Closing an energy window from both sides: one C=N bond and one C–C σ bond of the molecule CC1(C)CC1=N with its C2–C5 bond stretched to 1.70 Å

The molecule C₅H₉N (SMILES CC1(C)CC1=N, with its heavy atoms numbered from the left), with its C2–C5 bond stretched from 1.46 to 1.70 Å. Bond lengths in Å: C5–N 1.24. We keep 6 electrons in 6 localized RHF/6-31G orbitals, and freeze the other 40. Filled in the mean field: 1 = σ(C5–N), 2 = σ(C2–C5), 3 = π(C5–N). Empty: 4 = π*(C5–N), 5 = σ*(C2–C5), 6 = σ*(C5–N).

H = Σ h_pq E_pq + ½ Σ (pq|rs)(E_pq E_rs − δ_qr E_ps), where E_pq = a_p†a_q + b_p†b_q, and a and b annihilate up and down electrons. Our bounds are for this finite model, defined by these rounded integrals, with h_pq = h_qp, (pq|rs) = (qp|rs) = (rs|pq) and all others zero. Repulsion integrals under 10 were replaced by their mean field. All energies are in millihartree.
h11 = −3734, h22 = −2556, h33 = −2684, h44 = −2439, h55 = −1996, h66 = −2211, h12 = −93, h15 = −4, h16 = 2, h25 = 421, h26 = −72, h34 = −56, h56 = 82
(11|11) = 826, (11|22) = 384, (11|33) = 567, (11|44) = 566, (11|55) = 407, (11|66) = 746, (22|22) = 584, (22|33) = 335, (22|44) = 387, (22|55) = 556, (22|66) = 394, (33|33) = 506, (33|44) = 507, (33|55) = 346, (33|66) = 550, (44|44) = 547, (44|55) = 401, (44|66) = 573, (55|55) = 572, (55|66) = 419, (66|66) = 730
(12|12) = 15, (13|13) = 70, (14|14) = 29, (15|15) = 18, (16|16) = 162, (23|23) = 11, (24|24) = 19, (25|25) = 155, (26|26) = 17, (34|34) = 155, (35|35) = 10, (36|36) = 30, (45|45) = 19, (46|46) = 46, (56|56) = 25
(11|15) = 24, (11|16) = −44, (11|25) = −124, (11|26) = 22, (11|34) = −29, (22|12) = 20, (22|15) = −28, (22|16) = 66, (22|25) = −12, (22|34) = 88, (22|56) = −10, (33|15) = 10, (33|16) = −39, (33|25) = −87, (33|26) = 14, (33|34) = −48, (44|25) = −108, (55|12) = 13, (55|15) = −21, (55|16) = 67, (55|34) = 83, (66|15) = 20, (66|16) = −41, (66|25) = −126, (66|26) = 16, (66|34) = −28
(12|15) = −14, (12|25) = −14, (12|26) = 12, (12|56) = −16, (13|24) = 14, (13|45) = −13, (13|46) = 51, (14|36) = 29, (15|26) = −12, (15|34) = −10, (15|56) = 16, (16|25) = −35, (16|34) = 121, (16|56) = 13, (23|24) = 14, (23|45) = −13, (24|35) = −12, (24|45) = −18, (24|46) = 11, (25|26) = −11, (25|34) = −33, (26|56) = −18, (35|45) = 12, (45|46) = −11

We want a narrow window on the energy E of the lowest singlet. Is the lower bound or the trial state more at fault? The variational 2-RDM (two-electron reduced density matrix) lower bound, or bootstrap, is a semidefinite program. Its unknowns are the one- and two-body moments (expectation values), and it minimizes ⟨H⟩ under conditions that the true state meets. The moments that it finds, the minimizer, need not be those of any state. They can be taken real, and averaged over spin rotations and the changes of orbitals' signs that leave H unchanged. We start with the sum rules ⟨N⟩ = 6, ⟨E_pq N⟩ = 6⟨E_pq⟩ and ⟨S²⟩ = 0, and with ⟨O†O⟩ ≥ 0 for every O that removes two electrons (the P condition), adds two (Q) or moves one (G). At each step we try further conditions, going on to larger ones, up to a limit, if none gains much. We shortlist them by their results, and from that list keep the cheapest that gains at least three quarters as much as the best. We then try some larger trial states, and take the smallest that would gain more than that condition did. As if full CI were out of reach, we allow at most 148 coefficients.

For orbital 1, say, α1 = a1†a1, β1 = b1†b1, α1′ = 1 − α1, n1 = E11, m1 = 2 − n1, S1 is its spin, and z1, s1 and d1 project on zero, single and double occupation. A configuration lists the number of electrons in each orbital. The upper bound comes from a cheap configuration-interaction (CI) trial state, here CI in the configurations 222000, 220200, 121101, 202020, 022002 and 211110, at −11151.743. Its main configurations, with their weights rounded down, are 222000 95.0%, 220200 2.5%, 202020 1.3%, 121101 0.67%, 022002 0.22%, 211110 0.17%. We start from the minimizer's likeliest configuration, and add others, now and later, in order of their gains in perturbation theory. Numbers are computed in floating point unless they are called proved. Proved bounds are rounded outwards. Unproved energies and gains can be off by 1 in their last digit, as we round them so that they add up. Working uses the printed numbers, an expectation value given without working uses the unrounded moments, and a 0 may be a small number rounded.

Step 1. P, Q and G give −11162.663, which leaves a gap of 10.920. We show a few of the moments, rounded, in units of 10⁻⁴. We mostly pick ones that differ a lot from the trial state's, or that a test below depends on.
moment | meaning | trial state | minimizer
m3 | holes in π(C5–N) | 597 | 743
n4 | electrons in π*(C5–N) | 597 | 751
z2 | σ(C2–C5) empty | 132 | 179
m2n4 | holes in σ(C2–C5) times electrons in π*(C5–N) | 18 | 169
S2·S3 | spin correlation of σ(C2–C5) and π(C5–N) | −13 | −18
E43² | a pair from π(C5–N) to π*(C5–N) | −3120 | −3447
E52² | a pair from σ(C2–C5) to σ*(C2–C5) | −2238 | −2540
Against the trial state, the minimizer changes the terms of H that move no electrons by +16.88. Among the others, it saves most on moving a pair from π(C5–N) to π*(C5–N) (−5.07), then a pair from σ(C2–C5) to σ*(C2–C5) (−4.69), then two electrons from σ(C5–N) and π(C5–N) to π*(C5–N) and σ*(C5–N) (−4.44).
With K = n4 + n5 + n6 electrons excited, ⟨K(K − 1)⟩/⟨K⟩ would be 1 for double excitations alone. It is 1.00 in the trial state and 1.38 in the minimizer, whose excitations come in larger bunches.

Erdahl's T1 condition is ⟨O†O + OO†⟩ ≥ 0 for any sum O of products of three annihilators. The three-body terms cancel. T2 is like T1, but for products of a creator followed by two annihilators. The negative eigenvalues of the whole T1 matrix, over spin orbitals, add up to −987 in those units, with most weight on products of the orbitals 245 (13%), 235 (10%), 136 (8%) and 146 (6%). Those of T2 add up to −4539, led by 3†25 (5%), 4†25 (4%), 2†24 (3%) and 5†25 (3%).

To find the numbered tests, we scan thousands of simple inequalities at the minimizer, and pick a few that it breaks, favouring short ones with a large estimated gain.

(1) W = S2·S3 − S2·S6 vanishes unless σ(C2–C5) has an unpaired electron. If only orbital 3 has one too, W ≥ −¾, and if only 6 has, W ≥ −¼. If both have, W is 0 in the quartet and ±½√3 in the doublets. So, rounding down, W ≥ −⅞ s2.
⟨⅞ s2 + S2·S3 − S2·S6⟩ = ⅞(11) + (−18) − 5 ≈ −13.4, which is impossible. The trial state gives 2.4.

(2) X = α2′ + α3′ − β2′ takes integer values, so X(X − 1) ≥ 0.
⟨½X(X − 1)⟩ = ⟨β2′ − α2′β2′ + α2′α3′ − β2′α3′⟩ = 184 − 179 + 31 − 43 = −7, which is impossible. The trial state gives 0.2.

Braces limit O to some orbitals. Doublet or quartet limits O to that spin. We can ask that a few orbitals have a positive reduced density matrix, with only the electron numbers and spins that the other orbitals can complete. Its higher moments are new unknowns, shared with any other condition on those orbitals.
A condition's cost is its number of Lagrange multipliers: one for an equation or inequality, and r(r + 1)/2 for each spin block with r rows, which makes 2034 for P, Q and G. Its least eigenvalue is that of its matrix at the current minimizer, in the moments' units, with a row for each distinct product of operators. Its gain is the rise in the bound when we add it and solve again. A density matrix has a row for each allowed state. Higher moments are chosen to make the least eigenvalue as large as possible, even where kept conditions share them.
To search for good orbitals for a type of condition, we estimate the gains of many choices, solve with up to three of the most promising, and list the best. Other candidates may just take the orbitals of a numbered test. In all we solve with 14 conditions, and list 6.
condition | cost | least eigenvalue | gain
density matrix of {2,3} | 15 | −1.7 | 0.088
T1 on {2,4,5} | 37 | −9.9 | 0.308
quartet T2 on {1,4,6} | 45 | −9.6 | 0.311
density matrix of {2,4,5} | 105 | −1.1 | 0.451
(1) for every choice of orbitals | 120 | – | 0.193
T2 on {1,4,6} | 423 | −13 | 0.328
We keep the density matrix of {2,4,5}, and the gap falls to 10.469.

We can also lower the upper bound. The trial state has 8 coefficients, one for each spin-adapted configuration, and we try some with more.
trial state | coefficients | fall in energy
the same CI with 112011, 200220, 020202 and 101121 added | 14 | 3.062
the same CI with 112011, 200220, 020202, 101121, 202011, 221100, 220002 and 121110 added | 19 | 4.512
CISD (up to two electrons moved from 222000) | 55 | 3.112
CISDT (up to three electrons moved from 222000) | 120 | 3.381
We move to the same CI with 112011, 200220, 020202 and 101121 added, at −11154.805, and the gap falls to 7.407.

Step 2.
moment | meaning | trial state | minimizer
n4 | electrons in π*(C5–N) | 648 | 748
z2 | σ(C2–C5) empty | 145 | 178
m2n4 | holes in σ(C2–C5) times electrons in π*(C5–N) | 38 | 148
S3·S6 | spin correlation of π(C5–N) and σ*(C5–N) | 17 | 26
E43² | a pair from π(C5–N) to π*(C5–N) | −3279 | −3450
⟨K(K − 1)⟩/⟨K⟩ is 1.38, against 1.05 in the trial state.

The negative eigenvalues of T1 add up to −940, led by 235 (13%), 146 (10%), 245 (9%) and 125 (5%). Those of T2 add up to −4247, led by 4†25 (4%), 4†34 (3%), 5†25 (3%) and 5†45 (3%).

(3) This tests the amplitude for moving two electrons from σ(C2–C5) and π*(C5–N) to π(C5–N) and σ*(C2–C5) with the T2 operators u = b2†a2a5, v = b2†a3a4 and w = b3†a2a4, writing (u,v) for ⟨u†v + vu†⟩.
(u,u) = ⟨α2β2′α5 + α2′β2α5′⟩ = ⟨α2′ − α2′β2′ − α2′α5 + β2′α5⟩ = 184 − 178 − 178 + 178 = 6
(v,v) = ⟨β2′α3α4 + β2α3′α4′⟩ = ⟨α3′ − β2′α3′ + β2′α4 − α3′α4⟩ = 371 − 40 + 37 − 362 = 6
(w,w) = ⟨α2β3′α4 + α2′β3α4′⟩ = ⟨α2′ − α2′β3′ − α2′α4 + β3′α4⟩ = 184 − 40 − 37 + 333 = 440
(u,v) = ⟨a2†a5†a4a3⟩ = −5
(u,w) = ⟨−a5†b3†b2a4⟩ = −98
(v,w) = ⟨−a3†b3†b2a2⟩ = −27
For O = 5u + 2v + w, (O,O) = 25(6) + 4(6) + 440 + 20(−5) + 10(−98) + 4(−27) = −574, which is impossible. The trial state gives 87.

(4) The spin of π(C5–N) can couple to σ*(C5–N) only while that holds one electron, and S3·S6 is −¾ in a singlet and ¼ in a triplet. So S3·S6 ≤ ¼ s6.
⟨¼ s6 − S3·S6⟩ = ¼(74) − 26 = −7.5, which is impossible. The trial state gives 1.4. Mixing in 7.5/8.9 ≈ 84% of the trial state would repair it, so alone it can close at most that much of the gap.

T2′ extends T2 by letting each of its two squares add its own single annihilators, on any of the same orbitals, to O. Three sets in braces give the orbitals for each of O's three factors.
We solve with 17 conditions, and list 9.
condition | cost | least eigenvalue | gain
(4) alone | 1 | – | 0.104
(3) with any coefficients | 6 | −20 | 0.783
(4) for every choice of orbitals | 30 | – | 0.148
T2′ on {3,6} | 81 | −12 | 0.069
T1 on {1,2,5,6} | 220 | −19 | 1.135
quartet T2 on {2,3,4,5} | 300 | −33 | 1.085
T2 on {1,4,6} | 423 | −9.0 | 0.223
density matrix of {2,3,4,5} | 860 | −1.3 | 1.211
T1 on {2,5}{1,2,3,5}{1,3,4,5,6} | 1008 | −35 | 2.602
We keep T1 on {2,5}{1,2,3,5}{1,3,4,5,6}, and the gap falls to 4.805.

trial state | coefficients | fall in energy
the same CI with 221100, 202011, 220002, 121110, 022200, 120201, 202200 and 002022 added | 23 | 2.127
CI with a fixed number of electrons in each group of orbitals (2 in {1,6}, 2 in {2,5}, 2 in {3,4}) | 37 | 1.007
CI with at most two singly occupied orbitals | 110 | −16.379
multireference CISD (up to two electrons moved from 222000, 220200 or 202020) | 112 | 2.740
We move to multireference CISD (up to two electrons moved from 222000, 220200 or 202020), at −11157.545, and the gap falls to 2.065.

Step 3.
moment | meaning | trial state | minimizer
d4 | π*(C5–N) doubly occupied | 287 | 315
m3 | holes in π(C5–N) | 676 | 721
n4 | electrons in π*(C5–N) | 677 | 726
S1·S4 | spin correlation of σ(C5–N) and π*(C5–N) | 18 | 25
E43² | a pair from π(C5–N) to π*(C5–N) | −3300 | −3416
Against the trial state, the minimizer changes the terms of H that move no electrons by +3.92. Among the others, it saves most on moving a pair from π(C5–N) to π*(C5–N) (−1.79), then a pair from σ(C5–N) to σ*(C5–N) (−1.43), then two electrons from σ(C5–N) and π(C5–N) to π*(C5–N) and σ*(C5–N) (−0.93).

The negative eigenvalues of T1 add up to −196, led by 136 (19%), 245 (12%), 346 (10%) and 134 (9%). Those of T2 add up to −964, led by 3†34 (5%), 4†36 (5%), 4†16 (5%) and 4†34 (5%).

(5) The spin of π*(C5–N) can couple to σ(C5–N) only while that holds one electron. So S1·S4 ≤ ¼ s1.
⟨¼ s1 − S1·S4⟩ = ¼(80) − 25 = −5, which is impossible. The trial state gives 2.1. So alone it can close at most 5/7.1 ≈ 70% of the gap.

(6) This tests the spins and occupations of σ(C5–N), π*(C5–N) and σ*(C5–N) with the T2 operators u = b6†a1a6, v = b4†a1a4 and w = b5†a1a5.
(u,u) = ⟨α1α6β6′ + α1′α6′β6⟩ = ⟨α6 − α1′α6 + α1′β6 − α6β6⟩ = 73 − 66 + 37 − 34 = 10
(v,v) = ⟨α1α4β4′ + α1′α4′β4⟩ = ⟨α4 − α1′α4 + α1′β4 − α4β4⟩ = 363 − 18 + 35 − 315 = 65
(w,w) = ⟨α1α5β5′ + α1′α5′β5⟩ = ⟨α5 − α1′α5 + α1′β5 − α5β5⟩ = 170 − 8 + 8 − 155 = 15
(u,v) = ⟨−a4†b6†b4a6⟩ = −25
(u,w) = ⟨−a5†b6†b5a6⟩ = −3
(v,w) = ⟨−a4†b5†b4a5⟩ = −12
For O = 2u + v + w, (O,O) = 4(10) + 65 + 15 + 4(−25) + 4(−3) + 2(−12) = −16, which is impossible. The trial state gives 7.8.

We solve with 16 conditions, and list 8.
condition | cost | least eigenvalue | gain
(5) alone | 1 | – | 0.020
(5) for every choice of orbitals | 30 | – | 0.030
density matrix of {2,3,6} | 105 | −0.96 | 0.081
T2 on {4,5,6}†{1}{4,5,6} | 216 | −8.0 | 0.120
T2 on {1,4,6} | 423 | −6.2 | 0.059
density matrix of {2,3,4,5} | 860 | −0.11 | 0.023
T1 on {1,3,4,5,6} | 875 | −12 | 0.454
quartet T2 on {1,3,4,5,6} | 1275 | −13 | 0.515
The last addition has cut the gain of the density matrix of {2,3,4,5} from 1.211 to 0.023. We keep T1 on {1,3,4,5,6}, and the gap falls to 1.611.

trial state | coefficients | fall in energy
the same CI with 011112, 000222 and 111111 added | 120 | 0.076
the same CI with 011112, 000222, 111111, 100221, 101112, 102201, 021120 and 021111 added | 127 | 0.088
The condition gained more, so the trial state stays.

Step 4. The unit is now 10⁻⁵.
moment | meaning | trial state | minimizer
d5 | σ*(C2–C5) doubly occupied | 1514 | 1558
d6 | σ*(C5–N) doubly occupied | 272 | 312
m1m2 | holes in σ(C5–N) times holes in σ(C2–C5) | 91 | 400
m1n5 | holes in σ(C5–N) times electrons in σ*(C2–C5) | 125 | 411
E43² | a pair from π(C5–N) to π*(C5–N) | −33004 | −33820

The negative eigenvalues of T1 add up to −1003, led by 245 (14%), 235 (9%), 136 (9%) and 146 (8%). Those of T2 add up to −5787, led by 4†34 (4%), 5†45 (3%), 5†25 (3%) and 3†34 (3%).

(7) This tests the spins and occupations of σ(C5–N), π*(C5–N) and σ*(C5–N) with the T2 operators u = b5†a4a5, v = b6†a4a6 and w = b1†a1a4.
(u,u) = ⟨α4α5β5′ + α4′α5′β5⟩ = ⟨β5 + α4α5 − α4β5 − α5β5⟩ = 1700 + 66 − 181 − 1558 = 27
(v,v) = ⟨α4α6β6′ + α4′α6′β6⟩ = ⟨β6 + α4α6 − α4β6 − α6β6⟩ = 734 + 108 − 351 − 312 = 179
(w,w) = ⟨α1β1′α4 + α1′β1α4′⟩ = ⟨α1′ − α1′β1′ − α1′α4 + β1′α4⟩ = 719 − 285 − 158 + 300 = 576
(u,v) = ⟨−a5†b6†b5a6⟩ = −44
(u,w) = ⟨a1†b5†b1a5⟩ = −17
(v,w) = ⟨a1†b6†b1a6⟩ = 298
For O = 2u + 2v − w, (O,O) = 4(27) + 4(179) + 576 + 8(−44) − 4(−17) − 4(298) = −76, which is impossible. The trial state gives 70. So alone it can close at most 76/146 ≈ 52% of the gap.

We solve with 20 conditions, and list 9. From a long list like this one we also drop some at random, but never the best of all.
condition | cost | least eigenvalue | gain
(7) alone | 1 | – | 0.019
(7) with any coefficients | 6 | −8.7 | 0.019
T1 on {1,2,5,6} | 220 | −41 | 0.058
quartet T2 on {1,4,5,6} | 300 | −33 | 0.102
T2 on {2,3,6} | 423 | −5.8 | 0.001
quartet T2 on {1,3,4,5,6} | 1275 | −46 | 0.222
all of T1 | 2695 | −89 | 0.600
quartet T2 on {1,2,3,4,6}†{1,3,4,5,6}{2,3,4,5,6} | 2850 | −69 | 0.547
T2′ on {2,3,4,6} | 2928 | −76 | 0.108
We keep all of T1, and the gap falls to 1.011.

trial state | coefficients | fall in energy
the same CI with 011112, 000222 and 111111 added | 120 | 0.076
the same CI with 011112, 000222, 111111, 100221, 101112, 102201, 021120 and 021111 added | 127 | 0.088
The condition gained more, so the trial state stays.

Step 5. The unit is now 10⁻⁴.
moment | meaning | trial state | minimizer
m3 | holes in π(C5–N) | 676 | 692
n4 | electrons in π*(C5–N) | 677 | 693
m2n6 | holes in σ(C2–C5) times electrons in σ*(C5–N) | 15 | 27
E43² | a pair from π(C5–N) to π*(C5–N) | −3300 | −3347
E61E43 | electrons from σ(C5–N) to σ*(C5–N) and from π(C5–N) to π*(C5–N) | −1536 | −1581
Against the trial state, the minimizer changes the terms of H that move no electrons by +2.15. Among the others, it saves most on moving two electrons from σ(C5–N) and π(C5–N) to π*(C5–N) and σ*(C5–N) (−1.05), then a pair from π(C5–N) to π*(C5–N) (−0.71), then two electrons from σ(C2–C5) and π(C5–N) to π*(C5–N) and σ*(C2–C5) (−0.60).

The whole T1 matrix has hardly any negative part. The negative eigenvalues of T2 add up to −183, led by 4†34 (10%), 3†34 (6%), 5†25 (4%) and 4†36 (4%).

We solve with 8 conditions, and list 5.
condition | cost | least eigenvalue | gain
T2 on {1,2,3} | 423 | 1.9 | 0.000
density matrix of {1,3,4,5} | 860 | −0.08 | 0.128
density matrices of {1,3,4,5} and {2,3,4,6} | 1720 | −0.08 | 0.216
quartet T2 on {1,2,3,4,6}†{1,3,4,5,6}{2,3,4,5,6} | 2850 | −2.7 | 0.173
T2′ on {1,2,3,4,5}†{1,2,4,5}{1,3,4,6} | 13773 | −11 | 0.338
We keep T2′ on {1,2,3,4,5}†{1,2,4,5}{1,3,4,6}, and the gap falls to 0.673.

trial state | coefficients | fall in energy
the same CI with 011112, 000222 and 111111 added | 120 | 0.076
the same CI with 011112, 000222, 111111, 100221, 101112, 102201, 021120 and 021111 added | 127 | 0.088
The condition gained more, so the trial state stays.

We stop here, as the conditions have grown too costly.

These five additions cost 18456. Leaving out each addition in turn would lose 0.000, 0.000, 0.000, 0.269 and 0.338. So T1 on {2,5}{1,2,3,5}{1,3,4,5,6}, for one, could now be dropped. For comparison, with the last trial state, P, Q and G would leave 1.011 with all of T1 at a cost of 2695, or 0.199 with all of T2′ at a cost of 30201.

For the conditions that we kept, the Lagrange multipliers write H as a constant plus terms with nonnegative expectation values (a sum-of-squares certificate, too long to print). Rounding them and the trial state, checking in exact arithmetic and rounding the result outwards proves −11158.218 ≤ E ≤ −11157.545.
Evaluating the certificate in the trial state shows where the remaining gap is, rounded so as to add up: 0.020 in P, 0.027 in Q, 0.329 in G, 0.173 in all of T1 and 0.124 in T2′ on {1,2,3,4,5}†{1,2,4,5}{1,3,4,6}. The other conditions have under 0.001 each. Full CI, which is affordable here, gives −11157.641, so 0.096 of the gap is the trial state's own error.